Weighted cluster bounds for the t–J model on the three-leg ladder at n = 2/3

Spin-½ electrons move on an infinite one-dimensional lattice with sites A, B and C in each cell, and the operators c are projected so that no site is doubly occupied. Each cell's bonds, with the far end's cell offset in brackets, are of three types:
  α (legs): A–A(1), C–C(1)
  β (legs): B–B(1)
  γ (rungs): A–B, B–C
Coordination numbers are 3 for A and C, and 4 for B.

  H = Σ_bonds [−t T_ij + J(S_i·S_j − (1/4) n_i n_j)],

with T_ij = Σ_σ (c†_iσ c_jσ + h.c.), n_i = n_i↑ + n_i↓ and S_i the spin at i. Here t = 1 and J = 0.5. There are n = 2/3 electrons per site, or 2 per cell, and e is the ground-state energy per site. How well do clusters of 2 to 10 sites bound e from below?

Bounds are rounded outwards (lower ones down, upper ones up), and levels are rounded down unless marked “about”. Unless stated otherwise, gaps and percentages come from the printed numbers.

Single bonds. Sharing each site's terms equally among its bonds writes H − μ Σ n_i, with μ = 1.5, as a sum of two-site operators h.
  α, 2 per cell (1 = A, 2 = A): h = −T_12 + 0.5 S_1·S_2 − 0.125 n_1 n_2 − 0.5(n_1 + n_2). With N = 0 to 2 electrons the lowest levels are 0, −1.5 and −1.5.
  β, 1 per cell (1 = B, 2 = B): h = −T_12 + 0.5 S_1·S_2 − 0.125 n_1 n_2 − 0.375(n_1 + n_2). The levels are 0, −1.375 and −1.25.
  γ, 2 per cell (1 = A, 2 = B): h = −T_12 + 0.5 S_1·S_2 − 0.125 n_1 n_2 − 0.5 n_1 − 0.375 n_2. The levels are 0, −0.4375 − 0.0625√257 ≥ −1.4395 and −1.375.
A cell has ⟨Σ n_i⟩ = 2, so e ≥ [2 × (−1.5) − 1.375 + 2 × (−1.4395) + 1.5 × 2]/3 = −1.4180.

Upper bounds come from trial states. Uncorrelated sites, filled at random, have energy −5/54. A Fermi sea with one fixed spin direction on each site (a net spin of 0.33 per site) gives e ≤ −0.6869. Matrix-product states of bond dimension 16, 40 and 100 give e ≤ −0.8397, −0.8652 and −0.8750. A gap is the distance from a lower bound to −0.8750, relative to the energy −5/54 + 0.8750 ≈ 0.7824 gained over the uncorrelated sites.

Anderson's clusters. Averaging a ground state over the lattice's symmetries keeps its energy and gives equivalent terms equal means. The equivalent sites are A ~ C. So if a cluster operator h has the same total coefficient, for each type of term, as one cell of H − μ Σ n_i, then 3e − 2μ = ⟨h⟩, which is at least the lowest level λ of h over all sectors of particle number and Sᶻ. Each bound has its own best μ, and a cluster's means refer to a mixture of the lowest states of h with the right density. Several clusters (I, II, …) may share h, and then their λ add. In equal sharing, each of them counts once for every symmetric copy that it has per cell. The table gives the lower bound on e when each total is shared equally, and when the shares are optimized. Sites are named by position, so B1 is site B of cell 1.
row | sites | shape | bonds | largest sector | equal weights | optimized | gap | seconds
(a) | A0 B0 A1; A0 B0 B1 | path; path | 1α 1γ; 1β 1γ | 6 | −1.4133 | −1.3889 | 66% | <0.1
(b) | A0 B0 A1 B1 | 4-ring | 1α 1β 2γ | 12 | −1.1005 | −1.1005 | 29% | <0.1
(c) | A0 B0 C0 A1 B1 | 4-ring, one dangling site | 1α 1β 3γ | 30 | −1.1709 | −1.0985 | 29% | 0.1
(d) | A0 B0 A1 B1 A2 | 4-ring, one dangling site | 2α 1β 2γ | 30 | −1.0932 | −1.0523 | 23% | <0.1
(e) | A0 B0 C0 A1 B1 C1 | two 4-rings | 2α 1β 4γ | 90 | −1.0947 | −1.0947 | 28% | <0.1
(f) | A0 A1 B1 A2 B2 A3 | 4-ring, two dangling sites | 3α 1β 2γ | 90 | −1.1205 | −1.0429 | 21% | 0.1
(g) | A0 B0 C0 A1 B1 C1 B2 | two 4-rings, one dangling site | 2α 2β 4γ | 210 | −1.0612 | −1.0372 | 21% | 0.3
(h) | A0 B0 A1 B1 C1 A2 B2 | two 4-rings, one dangling site | 2α 2β 4γ | 210 | −1.0370 | −0.9920 | 15% | 0.3
(i) | A0 B0 C0 A1 B1 C1 A2 B2 | three 4-rings | 3α 2β 5γ | 560 | −1.0221 | −0.9848 | 14% | 1
(j) | A0 B0 A1 B1 C1 A2 B2 A3 | two 4-rings, two dangling sites | 3α 2β 4γ | 560 | −1.0291 | −0.9771 | 13% | 1
(k) | A0 B0 C0 A1 B1 C1 A2 B2 C2 | four 4-rings | 4α 2β 6γ | 1680 | −1.0070 | −0.9747 | 13% | 0.9
(l) | A0 A1 B1 A2 B2 C2 A3 B3 A4 | two 4-rings, three dangling sites | 4α 2β 4γ | 1680 | −1.0296 | −0.9719 | 12% | 2
(m) | A0 B0 C0 A1 B1 C1 A2 B2 C2 B3 | four 4-rings, one dangling site | 4α 3β 6γ | 4200 | −0.9921 | −0.9639 | 11% | 6
With equal weights (c), (e), (f) and (l) each lose to some smaller cluster. Optimized, (i) with 8 sites beats every equal-weight row. At equal size, optimized (f) beats (e), (j) beats (i) and (l) beats (k) despite having fewer bonds.

Number the sites as listed, from 1. Row (a) has bonds α 13, γ 12 in I and β 23, γ 12 in II. Its optimized weights, at μ = 0.71, round to
  h on I = −2 T_13 − 1.02 T_12 + S_1·S_3 + 0.48 S_1·S_2 − 0.25 n_1 n_3 − 0.1 n_1 n_2 − 0.93 n_1 − 0.37 n_3 + 0.08 n_2.
  h on II = −T_23 − 0.98 T_12 + 0.5 S_2·S_3 + 0.52 S_1·S_2 − 0.125 n_2 n_3 − 0.15 n_1 n_2 − 0.12 n_1 − 0.62 n_2 − 0.17 n_3.
With 0, 1, 2, … electrons the lowest levels are about 0.00, −2.88, −3.313, −2.37 on I; 0.00, −1.80, −2.273, −1.70 on II. The proved minima give e ≥ [−3.3134 − 2.2734 + 0.71 × 2]/3 ≥ −1.3890. A separate certificate, not shown, has less rounded coefficients, and its own minima over all particle numbers give −1.3889.

Row (d) has bonds α 13 35, β 24, γ 12 34. Its optimized weights, at μ = 1.27, round to
  h = −1.44 T_13 − 0.56 T_35 − T_24 − 0.83 T_12 − 1.17 T_34 + 0.45 S_1·S_3 + 0.55 S_3·S_5 + 0.5 S_2·S_4 + 0.25 S_1·S_2 + 0.75 S_3·S_4 − 0.18 n_1 n_3 − 0.07 n_3 n_5 − 0.125 n_2 n_4 − 0.02 n_1 n_2 − 0.23 n_3 n_4 − 1.27 n_1 − 1.2 n_3 − 0.07 n_5 − 0.69 n_2 − 0.58 n_4.
The levels are about 0.00, −3.33, −5.39, −5.697, −5.699, −5.52. The proved minimum gives e ≥ [−5.6995 + 1.27 × 2]/3 ≥ −1.0532. A separate certificate with less rounded coefficients gives −1.0523.

Row (f) has bonds α 12 24 46, β 35, γ 23 45. Its optimized weights, at μ = 1.15, round to
  h = −0.46(T_12 + T_46)/2 − 1.54 T_24 − T_35 − 2(T_23 + T_45)/2 + 0.58(S_1·S_2 + S_4·S_6)/2 + 0.42 S_2·S_4 + 0.5 S_3·S_5 + (S_2·S_3 + S_4·S_5)/2 − 0.24(n_1 n_2 + n_4 n_6)/2 − 0.01 n_2 n_4 − 0.125 n_3 n_5 − 0.25(n_2 n_3 + n_4 n_5)/2 + 0.24(n_1 + n_6)/2 − 2.54(n_2 + n_4)/2 − 1.15(n_3 + n_5)/2.
The levels are about 0.00, −3.38, −5.36, −5.407, −5.429, −5.395, −5.16. The proved minimum gives e ≥ [−5.4288 + 1.15 × 2]/3 ≥ −1.0430. A separate certificate with less rounded coefficients gives −1.0429.

Row (l) has bonds α 12 24 47 79, β 35 58, γ 23 45 56 78. In its certificate, at μ = 0.77, h is the sum over rows of the coefficient times the average of the operators.
operators | equal share | mean at equal shares (uncertified) | optimized coefficient, rounded
T_ij on α bonds, total −2:
  T_12, T_79 | 1/2 | 0.57 | −0.43
  T_24, T_47 | 1/2 | 0.49 | −1.57
T_ij on γ bonds, total −2:
  T_23, T_78 | 1/2 | 0.56 | −0.77
  T_45 | 1/4 | 0.43 | −0.94
  T_56 | 1/4 | 0.52 | −0.29
S_i·S_j on α bonds, total 1:
  S_1·S_2, S_7·S_9 | 1/2 | −0.20 | −0.05
  S_2·S_4, S_4·S_7 | 1/2 | −0.08 | 1.05
n_i n_j on α bonds, total −0.25:
  n_1 n_2, n_7 n_9 | 1/2 | 0.38 | −0.1
  n_2 n_4, n_4 n_7 | 1/2 | 0.31 | −0.15
S_i·S_j on γ bonds, total 1:
  S_2·S_3, S_7·S_8 | 1/2 | −0.13 | 0.23
  S_4·S_5 | 1/4 | −0.06 | 0.61
  S_5·S_6 | 1/4 | −0.17 | 0.16
n_i n_j on γ bonds, total −0.25:
  n_2 n_3, n_7 n_8 | 1/2 | 0.32 | −0.02
  n_4 n_5 | 1/4 | 0.31 | −0.18
  n_5 n_6 | 1/4 | 0.40 | −0.05
n_i on A and C, total −1.54:
  n_1, n_9 | 1/3 | 0.75 | −0.1
  n_2, n_7 | 1/3 | 0.60 | −0.83
  n_4 | 1/6 | 0.60 | −0.59
  n_6 | 1/6 | 0.79 | −0.02
n_i on B, total −0.77:
  n_3, n_8 | 2/3 | 0.65 | −0.39
  n_5 | 1/3 | 0.59 | −0.38
The terms that leave no choice add −(T_35 + T_58)/2 + 0.5(S_3·S_5 + S_5·S_8)/2 − 0.125(n_3 n_5 + n_5 n_8)/2.
The levels are about 0.00, −2.12, −3.48, −4.04, −4.28, −4.39, −4.456, −4.445, −4.26, −3.97. The proved minimum gives e ≥ [−4.4556 + 0.77 × 2]/3 ≥ −0.9719. Equal weights let ⟨n_6⟩ exceed ⟨n_4⟩ by 0.19, and the optimum brings both to about 0.68.

Reweighting (l) gains 0.0577, or 37% of its gap at equal weights. By the unrounded bounds of separate runs, reweighting only n_i gives 22% of that gain, only S_i·S_j gives 20%, only T_ij gives 11% and only n_i n_j gives 4%. Reweighting all but n_i gives 86%, all but S_i·S_j gives 68%, all but T_ij gives 79% and all but n_i n_j gives over 99%.

The gap 0.0969 of (l) splits among the terms of H by the difference of their uncertified means:
term | coefficient per site | mean in the bound | in the best trial state | part of the gap
T_ij on α bonds | −2/3 | 0.476 | 0.396 | 0.053
T_ij on β bonds | −1/3 | 0.476 | 0.385 | 0.030
T_ij on γ bonds | −2/3 | 0.466 | 0.463 | 0.002
S_i·S_j on α bonds | 1/3 | −0.166 | −0.137 | 0.010
n_i n_j on α bonds | −1/12 | 0.419 | 0.444 | −0.002
S_i·S_j on β bonds | 1/6 | −0.082 | −0.033 | 0.008
n_i n_j on β bonds | −1/24 | 0.354 | 0.346 | 0.0003
S_i·S_j on γ bonds | 1/3 | −0.103 | −0.118 | −0.005
n_i n_j on γ bonds | −1/12 | 0.387 | 0.381 | 0.001

Result: −0.9639 ≤ e ≤ −0.8750, a gap of 11%. The lower bound comes from row (m), by a separate certificate that is not shown. The best mean-field energy found, −0.6869, is too high by 0.1881 to 0.2770.